Bounds on ground-state correlations in the spinless t–V model on the stacked kagome lattice at n = 1/2

Spinless fermions move on an infinite three-dimensional lattice with sites A, B and C in each cell. Each cell's bonds, with the far end's cell offset in brackets, are of two types:
  α: A–B, A–C, B–C, B–A(1,0,0), C–A(0,1,0), B–C(1,−1,0), with t = 1, V = 2
  β (between layers): A–A(0,0,1), B–B(0,0,1), C–C(0,0,1), with t = 0.25, V = 0.5
Each site has six bonds.

  H = Σ_bonds [−t T_ij + V q_i q_j],

with T_ij = c†_i c_j + h.c. and q_i = n_i − ½. There are n = 1/2 fermions per site, or 3/2 per cell, and e is the ground-state energy per site. What can be proved about ⟨q(A000) q(B000)⟩ and ⟨T(A000,B000)⟩ and about other local means, in any ground state averaged over the translations and point symmetries of H? Sites are named by position, so B100 is site B of cell (1,0,0).

Bounds and proved ranges are rounded outwards (lower ends down, upper ends up). Percentages and ratios come from the printed numbers.

The state's expectation values (moments) have the given density, and obey four more kinds of constraint. Minimizing and maximizing a mean over all symmetric moments that do so is a semidefinite program, whose dual certifies the range.

Positivity: ⟨O†O⟩ ≥ 0 for every O on one bond, and for all linear combinations of the following. Operators are taken from windows: those of radius 0 to 2, counted in bonds, around the sites A000 B000 C000 A010 hold 4, 19 and 54 sites. The largest supplies c_i. That of radius 1 supplies n_i; c†_i c_j; c_i c_j; q_i c_j. Here a pair i, j is a bond. Adjoints are included. Positivity is also imposed for all O on the sites A000 B000 C000 A001 B001 C001. These involve 672 moments and give e ≥ −1.184.

Energy: a ground state lies below every trial state. Uncorrelated sites, filled at random, have energy 0. A Hartree–Fock state with about equal densities on all sites gives e ≤ −1.056. Separate rods holding 16/27 of the bonds, in matrix-product states of bond dimension 50, give e ≤ −1.023. So the moments' energy is held below −1.056.

Stationarity: ⟨[H, O]⟩ = 0 for every number-conserving O. A search among O of low degree gave three independent equations with no new moments.

Stability: the state is a ground state of H − μN for some chemical potential μ, so ⟨O†[H − μN, O]⟩ ≥ 0. This is imposed for linear combinations of one-site operators from the window of radius 1. Since μ is unknown, they have to conserve N. For Hermitian O it is the sum rule ⟨[O, [H, O]]⟩ ≥ 0:
  O = q(A000) gives 4⟨T(A000,B000)⟩ + 0.5⟨T(A000,A001)⟩ ≥ 0.

The table has the proved ranges as constraints are added, and then as some are weakened again.
constraints | ⟨q(A000) q(B000)⟩ | ⟨T(A000,B000)⟩ | seconds
single bonds and energy | −0.2500 to 0.0399 | −0.160 to 1.000 | <0.1
positivity and energy | −0.0834 to −0.0374 | 0.289 to 0.441 | 6
+ stationarity | −0.0834 to −0.0374 | 0.289 to 0.441 | 6
+ stability | −0.0834 to −0.0374 | 0.289 to 0.441 | 6
no energy ceiling | −0.0834 to 0.2500 | −0.018 to 0.441 | 5
no energy ceiling and no stability | −0.0834 to 0.2500 | −0.441 to 0.441 | 4
For ⟨q(A000) q(B000)⟩, stationarity leaves the range as it is. With no ceiling it is 7.2 times as wide. For ⟨T(A000,B000)⟩, stationarity leaves the range as it is. With no ceiling it is 3.0 times as wide, and there stability cuts 48% of the range.

With all constraints, the proved ranges are these, beside uncertified values.
mean | bonds apart | proved range | best trial state
⟨T(A000,B000)⟩ | 1 | 0.289 to 0.441 | 0.430
⟨T(A000,A001)⟩ | 1 | −0.202 to 0.345 | 0.051
⟨T(B000,A010)⟩ | 2 | −0.214 to 0.151 | −0.080
⟨T(A000,A002)⟩ | 2 | −0.362 to 0.365 | −0.003
⟨T(A000,A010)⟩ | 2 | −0.252 to 0.152 | −0.148
⟨T(A000,B001)⟩ | 2 | −0.103 to 0.079 | −0.006
⟨q(A000) q(B000)⟩ | 1 | −0.0834 to −0.0374 | −0.0461
⟨q(A000) q(A001)⟩ | 1 | −0.167 to 0.108 | −0.001
⟨q(A000) q(A010)⟩ | 2 | −0.104 to 0.161 | −0.005
⟨q(A000) q(A002)⟩ | 2 | −0.185 to 0.195 | 0.000
⟨q(A000) q(B001)⟩ | 2 | −0.066 to 0.083 | −0.00001
⟨q(B000) q(A010)⟩ | 2 | −0.092 to 0.161 | −0.002

The energy itself is known to 12% of the 1.056 gained over the uncorrelated sites: −1.184 ≤ e ≤ −1.056.